Testing the harmonic approximation for a cosh-type well in two-dimensional hyperbolic space

(a) A particle in two-dimensional hyperbolic space of curvature −1 has H = −∇² + V with V = (1/2) cosh⁴r (ħ²/2m = 1), where r is the distance from a fixed point. E₀ is its lowest energy. Let C be the estimate of E₀ from the harmonic approximation at the minimum of V. Prove or refute the claim E₀ ≥ C.
(b) As in (a), with V = cosh⁴r.
(c) As in (a), with V = 2 cosh⁴r.

Bounds are rounded outwards (lower ones down, upper ones up), and in the proof C is rounded towards E₀. Gaps and percentages come from the rounded numbers as printed.

(a) The ground state has no node, so work among radial states. Here ∇²ψ = ψ″ + ψ′ coth r, with weight sinh r. Put y = sech²r ∈ (0, 1], so that y′ = −2y tanh r, tanh²r = 1 − y and V = 1/(2y²).

V is least at r = 0, where V ≈ 1/2 + r², a 2-dimensional oscillator. So C = 1/2 + 2 = 5/2 = 2.5.

For real W(r), integrating ‖ψ′ + Wψ‖² by parts gives H = A†A + U, with A = d/dr + W and U = V + div W − W², where div W = W′ + W coth r. As A†A ≥ 0, E₀ ≥ inf U, and a number lies under U if the difference can be written with no negative term. With W = a tanh r, U = 1/(2y²) + a − a² + (a² + a)y, and inf U is largest near a = 1.85. For W = 2 tanh r,
  div W = 2 + 2y and W² = 4 − 4y
  U = 1/(2y²) − 2 + 6y
  y²(U − 23/8) = 1/2 − 39y²/8 + 6y³ = 6y(y − 1/2)² + (9/8)(y − 2/3)² ≥ 0
so E₀ ≥ 23/8 > 2.87. That exceeds C, so the claim is true here.

Upper bound. The mean energy of any trial state is at least E₀. The state ψ = (sech r)^a has ⟨yⁿ⁺¹⟩/⟨yⁿ⟩ = (2a + 2n − 1)/(2a + 2n + 1), and kinetic energy 2a²/(2a + 1). So ⟨H⟩ = 2a²/(2a + 1) + (2a − 1)/(2(2a − 5)), which has a minimum near a = 3.51, and a = 4 gives E₀ ≤ 32/9 + 7/6 = 85/18 < 4.73.

A more flexible state does better. Take ψ = (1 − 2y/3)φ with φ = sech⁴r, so that ψ′/φ = (4y − 4) tanh r. Averaging over the normalized φ², ⟨yⁿ⁺¹⟩/⟨yⁿ⟩ = (2n + 7)/(2n + 9), so ⟨1/y²⟩ = 7/3, ⟨1/y⟩ = 7/5, ⟨y⟩ = 7/9, ⟨y²⟩ = 7/11 and ⟨y³⟩ = 7/13. Then
  norm = ⟨1 − 4y/3 + 4y²/9⟩ = 1 − 28/27 + 28/99 = 73/297
  kinetic = ⟨16 − 48y + 48y² − 16y³⟩ = 16 − 112/3 + 336/11 − 112/13 = 256/429
  potential = ⟨1/(2y²) − 2/(3y) + 2/9⟩ = 7/6 − 14/15 + 2/9 = 41/90
and E₀ ≤ (256/429 + 41/90)/(73/297) = 40629/9490 < 4.29.

So 2.87 ≤ E₀ ≤ 4.29, a gap of 40% of the zero-point energy (3.59). Numerically (uncertified) E₀ ≈ 4.093. On the same scale the lower bound misses it by 34%, and the upper bounds 4.73 and 4.29 by 18% and 5.5%. C = 2.5 lies below the numerical E₀ by 44% of that scale.

(b) Put y = sech²r ∈ (0, 1], so that y′ = −2y tanh r, tanh²r = 1 − y and V = 1/y².

V is least at r = 0, where V ≈ 1 + 2r², a 2-dimensional oscillator. So C = 1 + 2√2 < 3.83.

With W = a tanh r, U = 1/y² + a − a² + (a² + a)y, and inf U is largest near a = 2.29. For W = 2 tanh r,
  div W = 2 + 2y and W² = 4 − 4y
  U = 1/y² − 2 + 6y
  y²(U − 21/5) = 1 − 31y²/5 + 6y³ = (y − 2/3)²(1 + 6y) + (4/5)(y − 5/6)² ≥ 0
so E₀ ≥ 21/5 = 4.2. That exceeds C, so the claim is true here.

Upper bound. The state ψ = (sech r)^a has ⟨yⁿ⁺¹⟩/⟨yⁿ⟩ = (2a + 2n − 1)/(2a + 2n + 1), and kinetic energy 2a²/(2a + 1). So ⟨H⟩ = 2a²/(2a + 1) + (2a − 1)/(2a − 5), which has a minimum near a = 3.92, and a = 4 gives E₀ ≤ 32/9 + 7/3 = 53/9 < 5.89.

A more flexible state does better. Take ψ = (1 − 2y/3)φ with φ = sech⁵r, so that ψ′/φ = (14y/3 − 5) tanh r. Averaging over the normalized φ², ⟨yⁿ⁺¹⟩/⟨yⁿ⟩ = (2n + 9)/(2n + 11), so ⟨1/y²⟩ = 9/5, ⟨1/y⟩ = 9/7, ⟨y⟩ = 9/11, ⟨y²⟩ = 9/13 and ⟨y³⟩ = 3/5. Then
  norm = ⟨1 − 4y/3 + 4y²/9⟩ = 1 − 12/11 + 4/13 = 31/143
  kinetic = ⟨25 − 215y/3 + 616y²/9 − 196y³/9⟩ = 25 − 645/11 + 616/13 − 196/15 = 1462/2145
  potential = ⟨1/y² − 4/(3y) + 4/9⟩ = 9/5 − 12/7 + 4/9 = 167/315
and E₀ ≤ (1462/2145 + 167/315)/(31/143) = 54583/9765 < 5.59.

So 4.20 ≤ E₀ ≤ 5.59, a gap of 31% of the zero-point energy (4.49). Numerically (uncertified) E₀ ≈ 5.493. On the same scale the lower bound misses it by 29%, and the upper bounds 5.89 and 5.59 by 8.8% and 2.2%. C ≈ 3.828 lies below the numerical E₀ by 37% of that scale.

(c) Put y = sech²r ∈ (0, 1], so that y′ = −2y tanh r, tanh²r = 1 − y and V = 2/y².

V is least at r = 0, where V ≈ 2 + 4r², a 2-dimensional oscillator. So C = 2 + 2·2 = 6.

With W = a tanh r, U = 2/y² + a − a² + (a² + a)y, and inf U is largest near a = 2.91. For W = 3 tanh r,
  div W = 3 + 3y and W² = 9 − 9y
  U = 2/y² − 6 + 12y
  y²(U − 32/5) = 2 − 62y²/5 + 12y³ = (y − 2/3)²(2 + 12y) + (8/5)(y − 5/6)² ≥ 0
so E₀ ≥ 32/5 = 6.4. That exceeds C, so the claim is true here.

Upper bound. The state ψ = (sech r)^a has ⟨yⁿ⁺¹⟩/⟨yⁿ⟩ = (2a + 2n − 1)/(2a + 2n + 1), and kinetic energy 2a²/(2a + 1). So ⟨H⟩ = 2a²/(2a + 1) + 2(2a − 1)/(2a − 5), which has a minimum near a = 4.51, and a = 5 gives E₀ ≤ 50/11 + 18/5 = 448/55 < 8.146.

A more flexible state does better. Take ψ = (1 − 2y/3)φ with φ = sech⁶r, so that ψ′/φ = (16y/3 − 6) tanh r. Averaging over the normalized φ², ⟨yⁿ⁺¹⟩/⟨yⁿ⟩ = (2n + 11)/(2n + 13), so ⟨1/y²⟩ = 11/7, ⟨1/y⟩ = 11/9, ⟨y⟩ = 11/13, ⟨y²⟩ = 11/15 and ⟨y³⟩ = 11/17. Then
  norm = ⟨1 − 4y/3 + 4y²/9⟩ = 1 − 44/39 + 44/135 = 347/1755
  kinetic = ⟨36 − 100y + 832y²/9 − 256y³/9⟩ = 36 − 1100/13 + 9152/135 − 2816/153 = 23032/29835
  potential = ⟨2/y² − 8/(3y) + 8/9⟩ = 22/7 − 88/27 + 8/9 = 146/189
and E₀ ≤ (23032/29835 + 146/189)/(347/1755) < 7.812.

So 6.400 ≤ E₀ ≤ 7.812, a gap of 25% of the zero-point energy (5.73). Numerically (uncertified) E₀ ≈ 7.7297. On the same scale the lower bound misses it by 23%, and the upper bounds 8.146 and 7.812 by 7.3% and 1.4%. C = 6 lies below the numerical E₀ by 30% of that scale.